The order of the low levels of LiH₂³⁺ (isosceles triangle with apex angle 150°, R = 1.25 bohr)

Two electrons move in the continuum around fixed nuclei: Li and H(2) are each a distance R from H(1), at an angle of 150°, where R = 1.25. In atomic units Ĥ = h₁ + h₂ + 1/r₁₂, with h = −∇²/2 − 3/r_Li − 1/r_H(1) − 1/r_H(2). Energies omit the nuclear repulsion, 1/1.25 + 3/1.25 + 3/2.415 ≈ 4.442. The point group is Cs, with Li at (0.73, 0, 0), H(1) at (−0.50, −0.21, 0) and H(2) at (−1.68, 0.21, 0). Levels are numbered 1¹A′, 2¹A′, … in each sector. How much of their order can be proved?

Bounds are rounded outwards (lower ones down, upper ones up). Gaps come from the printed numbers.

The states of h below −0.63 are counted by the eigenvalues above 1 of its Birman–Schwinger kernel. Expanding that in 1950 Sturmians, with a bound on the rest, shows that eigenvalue number 30 is at most 0.969, so there are only 29: 19×a′ + 10×a″. Gaussian orbitals |i⟩ approximate those, and 6×a′ + 2×a″ more allow for correlation. Bounds on their residuals prove h ≥ Σ eᵢ|i⟩⟨i| − 0.63(1 − P), where P projects on all 37. These are the main ones used below, with their radius about the centre of charge, their mean inverse distance from each kind of centre (which shows where they sit) and their e:

orbital | √⟨r²⟩ | ⟨1/r_Li⟩ | ⟨1/r_H(1)⟩ | ⟨1/r_H(2)⟩ | e
1a′ | 0.893 | 2.97 | 0.84 | 0.42 | −5.740
2a′ | 1.24 | 0.84 | 1.44 | 0.88 | −3.032
3a′ | 1.60 | 0.81 | 0.72 | 0.50 | −2.170
1a″ | 1.60 | 0.83 | 0.69 | 0.44 | −2.148
4a′ | 2.1 | 0.74 | 0.61 | 0.57 | −1.909
5a′ | 2.1 | 0.72 | 0.61 | 0.83 | −1.802

Without repulsion a configuration has its bare energy, the sum of its e. A state with an electron outside P is only known to lie above −5.740 − 0.63 = −6.370, a ceiling on every bound from these orbitals. Bazley's projection restores part of the repulsion: by Cauchy–Schwarz, 1/r₁₂ is at least the operator that is (Q r₁₂ Q)⁻¹ on a set Q of configurations and 0 elsewhere, so that replacement lowers every level. Here Q holds all 1369 products, and the true Ĥ in the same space gives upper bounds (130 s). Each gap is relative to the level's distance below the one-electron ion at −5.735.

level | leading configuration (uncertified) | its bare energy | lower | upper | gap
1¹A′ | (1a′)² 96% | −5.740 − 5.740 = −11.480 | −9.915 | −9.764 | 3.7%
1³A′ | 1a′ 2a′ 97% | −5.740 − 3.032 = −8.772 | −8.126 | −8.111 | 0.63%
2¹A′ | 1a′ 2a′ 91% | −5.740 − 3.032 = −8.772 | −8.028 | −7.986 | 1.9%
2³A′ | 1a′ 3a′ 91% | −5.740 − 2.170 = −7.910 | −7.258 | −7.239 | 1.3%
1³A″ | 1a′ 1a″ 94% | −5.740 − 2.148 = −7.888 | −7.220 | −7.200 | 1.4%
3¹A′ | 1a′ 3a′ 86% | −5.740 − 2.170 = −7.910 | −7.208 | −7.173 | 2.4%
1¹A″ | 1a′ 1a″ 88% | −5.740 − 2.148 = −7.888 | −7.170 | −7.136 | 2.4%
3³A′ | 1a′ 4a′ 78% | −5.740 − 1.909 = −7.649 | −7.065 | −7.041 | 1.8%
4³A′ | 1a′ 5a′ 82% | −5.740 − 1.802 = −7.542 | −7.011 | −6.989 | 1.8%
4¹A′ | 1a′ 4a′ 80% | −5.740 − 1.909 = −7.649 | −7.011 | −6.969 | 3.4%
5¹A′ | 1a′ 5a′ 80% | −5.740 − 1.802 = −7.542 | −6.945 | −6.888 | 4.9%

The same calculation puts every other level at −6.672 or above, so exactly 6·1 + 5·3 = 21 states lie lower, counting each level's spin and spatial degeneracy. The proved order is 1¹A′ < 1³A′ < 2¹A′ < 2³A′ < {1³A″, 3¹A′} < 1¹A″ < 3³A′ < {4³A′, 4¹A′} < 5¹A′, with overlapping enclosures in braces.

Separate Temple–Lehmann bounds with correlated Gaussians narrow 1¹A′ to [−9.7759315, −9.7759193], 1³A′ to [−8.112710, −8.112577] and 2¹A′ to [−7.99183, −7.99134].

Where one configuration makes up at least half of both a triplet and a singlet of the same symmetry, the best of these enclosures test Hund's rule. The means are those of the pure configuration in each spin:

configuration | levels | ⟨r₁₂⟩ | ⟨1/r₁₂⟩ | singlet − triplet | lower level
1a′ 2a′ | 1³A′, 2¹A′ | 1.69, 1.58 | 0.691, 0.857 | [0.120747, 0.121370] | triplet
1a′ 3a′ | 2³A′, 3¹A′ | 1.66, 1.56 | 0.723, 0.845 | [0.031, 0.085] | triplet
1a′ 1a″ | 1³A″, 1¹A″ | 1.62, 1.51 | 0.738, 0.865 | [0.030, 0.084] | triplet
1a′ 4a′ | 3³A′, 4¹A′ | 1.95, 1.88 | 0.643, 0.759 | [0.030, 0.096] | triplet
1a′ 5a′ | 4³A′, 5¹A′ | 2.19, 2.17 | 0.554, 0.671 | [0.044, 0.123] | triplet